Boundary terms in a cluster bound for the attractive Hubbard model on the square lattice of plaquettes at n = 1

Spin-½ electrons move on an infinite two-dimensional lattice with sites A, B, C and D in each cell. Each cell's bonds, with the far end's cell offset in brackets, are of two types:
  α (in plaquettes): A–B, A–C, B–D, C–D, with t = 1
  β (between plaquettes): B–A(1,0), D–C(1,0), C–A(0,1), D–B(0,1), with t = 0.3
Each site has four bonds.

  H = −Σ_bonds t T_ij + Σ_sites (U/2) q_i²,

with T_ij = Σ_σ (c†_iσ c_jσ + h.c.) and q_i = n_i − 1. Here U = −3. There is n = 1 electron per site, and e is the ground-state energy per site.

Take the cluster A00 B00 D00 A10, with sites numbered 1 to 4 in that order. Sites are named by position, so B10 is site B of cell (1,0). Which equalities between the means of equivalent operators raise its lower bound on e most, starting from equal weights?

Bounds are rounded outwards (lower ones down, upper ones up). Gaps and percentages come from the printed numbers.

Averaging a ground state over the lattice's symmetries keeps its energy and gives equivalent terms equal means. All sites are equivalent. So if a cluster operator h has the same total coefficient, for each type of term, as one cell of H, then 4e = ⟨h⟩, which is at least the lowest level λ of h over all sectors of particle number and Sᶻ. Particle–hole symmetry makes a chemical potential unnecessary. A cluster's means refer to the lowest state of h, or to a mixture if there are several. The cluster has the bonds α 12 23, β 24. Equal weights give
  h = −2(T_12 + T_23) − 1.2 T_24 − 1.5(q_1² + q_2² + q_3² + q_4²),
and e ≥ −2.6111. The largest sector has 36 states. Some of the means that should agree are (uncertified)
  q_1² 0.763, q_2² 0.605, q_3² 0.763, q_4² 0.915.

Upper bounds come from trial states. Uncorrelated sites, filled at random so as to minimize just the on-site terms, have energy −1.5. A Hartree–Fock state (densities that differ by up to 1.44 on equivalent sites) gives e ≤ −2.0794. Separate strips holding 3/4 of the bonds, in matrix-product states of bond dimension 120, give e ≤ −2.1200. A gap is the distance from a lower bound to −2.1200, relative to the energy −1.5 + 2.1200 = 0.6200 gained over the uncorrelated sites.

If operators F and G are equivalent in the lattice, a multiple of F − G may be added to h, and the best one forces ⟨F⟩ = ⟨G⟩. We write X_ij = Σ_σ (c†_iσ c_jσ + h.c.)(n_i,−σ − ½) and Y_ij = Σ_σ (c†_iσ c_jσ + h.c.)(n_i,−σ − n_j,−σ)². For the two types of operator whose means disagree most, among simple ones on up to three orbitals, imposing just the most violated relation gives
  q_4² − q_2², with mean 0.310: e ≥ −2.5074;
  X_34 − X_43, with mean 0.064: e ≥ −2.6029.
Each step below makes such trials and keeps the best, reoptimizing all coefficients. An arrow is a translation, and ~ another symmetry.
step | F | G | their sites | ⟨F⟩, ⟨G⟩ before | both after | lower bound | its rise as a share of the starting gap
1 | q_4² | q_2² | A10 ~ B00 | 0.915, 0.605 | 0.656 | −2.5074 | 21%
2 | q_1² | q_2² | A00 ~ B00 | 0.785, 0.656 | 0.681 | −2.4821 | 5.2%
3 | q_3² | q_1² | D00 ~ A00 | 0.808, 0.681 | 0.713 | −2.4587 | 4.8%
4 | X_34 | X_43 | D00 A10 ~ A10 D00 | −0.064, −0.107 | −0.073 | −2.4582 | 0.1%
5 | X_13 | X_31 | A00 D00 ~ D00 A00 | −0.149, −0.158 | −0.153 | −2.4581 | 0.02%
6 | Y_23 | Y_12 | B00 D00 ~ A00 B00 | 0.856, 0.850 | 0.853 | −2.4581 | 0%

At step 3 the largest mismatch, 0.366 between q_3² T_12 and q_1² T_23, would have gained 0.0115, against 0.0234 for the one kept. Steps 4, 5 and 6 bring in operators that h did not contain. Rounded to three decimals, the final certificate adds to h
  1.49(q_4² − q_2²) + 2.633(q_1² − q_2²) + 1.329(q_3² − q_1²) + 0.08(X_34 − X_43) + 0.039(X_13 − X_31) + 0.006(Y_23 − Y_12).
With 0, 1, 2, … electrons the lowest levels are about −6.00, −7.22, −9.832, −9.832, −9.832, −9.832, −9.832, −7.22, −6.00. The proved minimum gives e ≥ −9.8325/4 ≥ −2.4582. A separate certificate, not shown, has less rounded coefficients, and its own minimum over all particle numbers gives −2.4581.

Optimizing the weights of H's terms imposes 4 relations and gives −2.4587. Whole families, with S_i the spin at i and P_ij = c†_i↑ c†_i↓ c_j↓ c_j↑ + h.c., add to that:
family | more relations | lower bound | share of that gap closed
+ X_ij | 2 | −2.4581 | 0.2%
+ the families on up to two orbitals together | 7 | −2.4581 | 0.2%
+ the families on up to three orbitals together | 9 | −2.4581 | 0.2%
The single family's largest mismatch at the optimized weights is X_34 −0.064 against X_43 −0.107.
The families q_i q_j, S_i·S_j, P_ij, Y_ij, q_i² q_j², q_k² T_ij and q_k² S_i·S_j, with seven relations in all, gain next to nothing alone and have no row. The last row took <0.1 s from a warm start, and the six chosen relations reach 100% of its gain over their starting point.

The gap 0.3381 of the best bound splits among the terms of H by the difference of their uncertified means:
term | coefficient per site | mean in the bound | in the best trial state | part of the gap
q_i² | −1.5 | 0.7102 | 0.8107 | −0.151
T_ij on α bonds | −1 | 1.1761 | 0.8724 | 0.304
T_ij on β bonds | −0.3 | 0.7223 | 0.1053 | 0.185

Result: −2.4581 ≤ e ≤ −2.1200, a gap of 55%. The lower bound comes from the separate certificate for step 6. The best mean-field energy found, −2.0794, is too high by 0.0406 to 0.3787.